Two qubits with XY exchange, and two modes with anisotropic and transverse coupling

With Pauli matrices X, Y, Z and untruncated oscillators a and b, in units of a's quantum,
H = 1.5(Z₁ + Z₂) + 0.25(X₁X₂ + Y₁Y₂) + a†a + 2b†b + [(0.5X₁ + 0.25iY₁)a† + h.c.] + (0.3X₁ + 0.15X₂)(b + b†).
Bound the ground energy E from below, by sums of squares and by constraints on the ground state's moments.

Bounds are rounded outwards (lower ones down, upper ones up). Gaps and percentages come from the printed numbers, unless stated otherwise.

H is real and commutes with Z₁Z₂(−1)^(a†a + b†b). A Ritz state with up to 6 quanta gives E ≤ −3.16181889, which is S ≈ 0.162 below the uncoupled level at −3.000. Dropping the squares A†A with A = 0.5X₁ + 0.25iY₁ + a and 2A†A with A = 0.15X₁ + 0.075X₂ + b leaves −0.36875 + 1.75Z₁ + 1.5Z₂ + 0.205X₁X₂ + 0.25Y₁Y₂, so E ≥ −3.6191, a gap of 2.8 S.

Any other squares A†A may be dropped too, if what remains acts on the qubits alone. Letting A combine a, a†, b, b† and qubit operators of the same symmetry gives −3.1717, closing 98% of that gap. Further terms in A, the best pair first, with the runners-up in brackets:
Z₁a and Z₁a†: −3.16237, 99.9% closed (in their place, the pair with Z₁Z₂a would reach about −3.16285 and that with Z₁b −3.17000).

Pruned and rounded, such a certificate is H = R + Σ Qᵢⱼvᵢ†vⱼ, with Q positive semidefinite and given by its lower triangle:
v = (X₁, iY₁, X₂, iY₂, a, b, b†, Z₁a, Z₁a†),
Q = [0.753; −0.75, 0.796; 0.125, −0.119, 0.753; −0.123, 0.125, −0.75, 0.75; 0, 0, 0, 0, 0.001; 0.211, −0.088, 0.1, −0.05, 0, 1.986; 0.089, −0.088, 0.05, −0.05, 0, 0, 0.014; −0.029, 0.22, 0.011, 0.012, 0, 0.033, 0.008, 0.89; −0.279, 0.28, −0.011, 0.012, 0, −0.008, −0.033, 0, 0.109].
Expanding reproduces H's terms with oscillators, for example:
X₁a: 0.22 + 0.28 = 0.5
iY₁a: 0.029 − 0.279 = −0.25
X₁b: 0.211 + 0.089 = 0.3
X₂b: 0.1 + 0.05 = 0.15
a†a: 0.001 + 0.89 + 0.109 = 1
b†b: 1.986 + 0.014 = 2
iY₁b: 0.088 − 0.088 = 0
iY₂b: 0.05 − 0.05 = 0
Z₁X₂a: 0.011 − 0.011 = 0
iZ₁Y₂a: −0.012 + 0.012 = 0
What remains is R = −3.175, so E ≥ −3.175. This short version closes 97% of the first gap.

Allowing every A that is linear in the oscillators is the same as minimizing ⟨H⟩ over moments of degree 2 with all ⟨A†A⟩ ≥ 0, and gives −3.16198. An eigenstate also has ⟨[H, O]⟩ = 0, which that optimum violates. Of the most violated cases, these four gain most, with shares from unrounded bounds:
[H, X₁a] = −0.5 + 0.25Z₁ − X₁a + 3iY₁a − 0.5iZ₁Y₂a − 0.5(Z₁a² − Z₁a†a) has the mean 0.0026. Imposed alone, it closes 1.1% of what is left.
[H, X₁Z₂a] = −0.5Z₂ + 0.25Z₁Z₂ − 0.5iY₂a − X₁Z₂a + 3iY₁Z₂a − 0.5(Z₁Z₂a² − Z₁Z₂a†a) − 0.3i(X₁Y₂ab + X₁Y₂b†a) has the mean −0.0026. Imposed alone, it closes 1.1% of what is left.
[H, iY₁a] = 0.25 − 0.5Z₁ + 3X₁a − iY₁a − 0.5Z₁X₂a − Z₁a² − Z₁a†a − 0.6(Z₁ab + Z₁b†a) has the mean 0.0026. Imposed alone, it closes under 1% of what is left.
[H, iY₁Z₂a] = 0.25Z₂ − 0.5Z₁Z₂ − 0.5X₂a + 3X₁Z₂a − iY₁Z₂a − Z₁Z₂a² − Z₁Z₂a†a + 0.3(Y₁Y₂ab + Y₁Y₂b†a) − 0.6(Z₁Z₂ab + Z₁Z₂b†a) has the mean −0.0026. Imposed alone, it closes under 1% of what is left.
A ground state has ⟨O†[H, O]⟩ ≥ 0 as well, since O cannot lower its energy. The cases that limit the fourth moments are
O = a²: ⟨X₁a†²a + 0.5iY₁a†²a + 2a†²a²⟩ ≤ 0.
O = ab: ⟨0.3X₁a†b†a + 0.15X₂a†b†a + 0.5X₁a†b†b + 0.25iY₁a†b†b + 3a†b†ab⟩ ≤ 0.
O = b²: ⟨0.6X₁b†²b + 0.3X₂b†²b + 4b†²b²⟩ ≤ 0.

In the table O runs over the products whose commutator fits the degree, and ⟨Oᵢ†[H, Oⱼ]⟩ is a positive matrix.
constraints | moments | lower bound | gap/S | time
degree 2: squares | 65 | −3.16198 | 9.9e-4 | 30 ms
and [H, O] | 65 | −3.161897 | 4.8e-4 | 30 ms
and O†[H, O] | 65 | −3.161897 | 4.8e-4 | 70 ms
degree 4: squares alone | 291 | −3.16198 | 9.9e-4 | 0.2 s
and O†[H, O] for O = a², ab, b² | 291 | −3.16181909 | 1.2e-6 | 0.2 s
and [H, O] | 291 | −3.16181893 | 2.5e-7 | 0.3 s
and O†[H, O] | 291 | −3.16181891* | 1.2e-7 | 0.6 s
*Proved, but the solver was too inaccurate to tell whether these constraints give more.
Squares of degree 4 alone gain nothing, as their quartic terms cannot cancel. The solver's residuals are bounded with the ground state's ‖aᵏψ‖ ≤ 0.75ᵏ and ‖bᵏψ‖ ≤ 0.225ᵏ, which follow from taking those powers for O. Maximizing ⟨H⟩ under the last row's constraints gives E ≤ −3.1618188 with no trial state.

With ⟨H⟩ held below the Ritz bound, the sixth row encloses these moments of the equal mixture of ground states:
moment | first row's optimum (uncertified) | proved
⟨Z₁⟩ | −0.925 | [−0.9257, −0.9256]
⟨Z₂⟩ | −0.998 | [−0.9979, −0.9978]
⟨X₁X₂⟩ | −0.002 | [−0.0019, −0.0018]
⟨Y₁Y₂⟩ | −0.009 | [−0.0086, −0.0085]
⟨X₁a⟩ | −0.192 | [−0.1916, −0.1915]
⟨iY₁a⟩ | 0.170 | [0.1705, 0.1706]
⟨X₁b⟩ | −0.061 | [−0.0604, −0.0603]
⟨X₂b⟩ | −0.025 | [−0.0247, −0.0246]
⟨a²⟩ | 0.054 | [0.0531, 0.0532]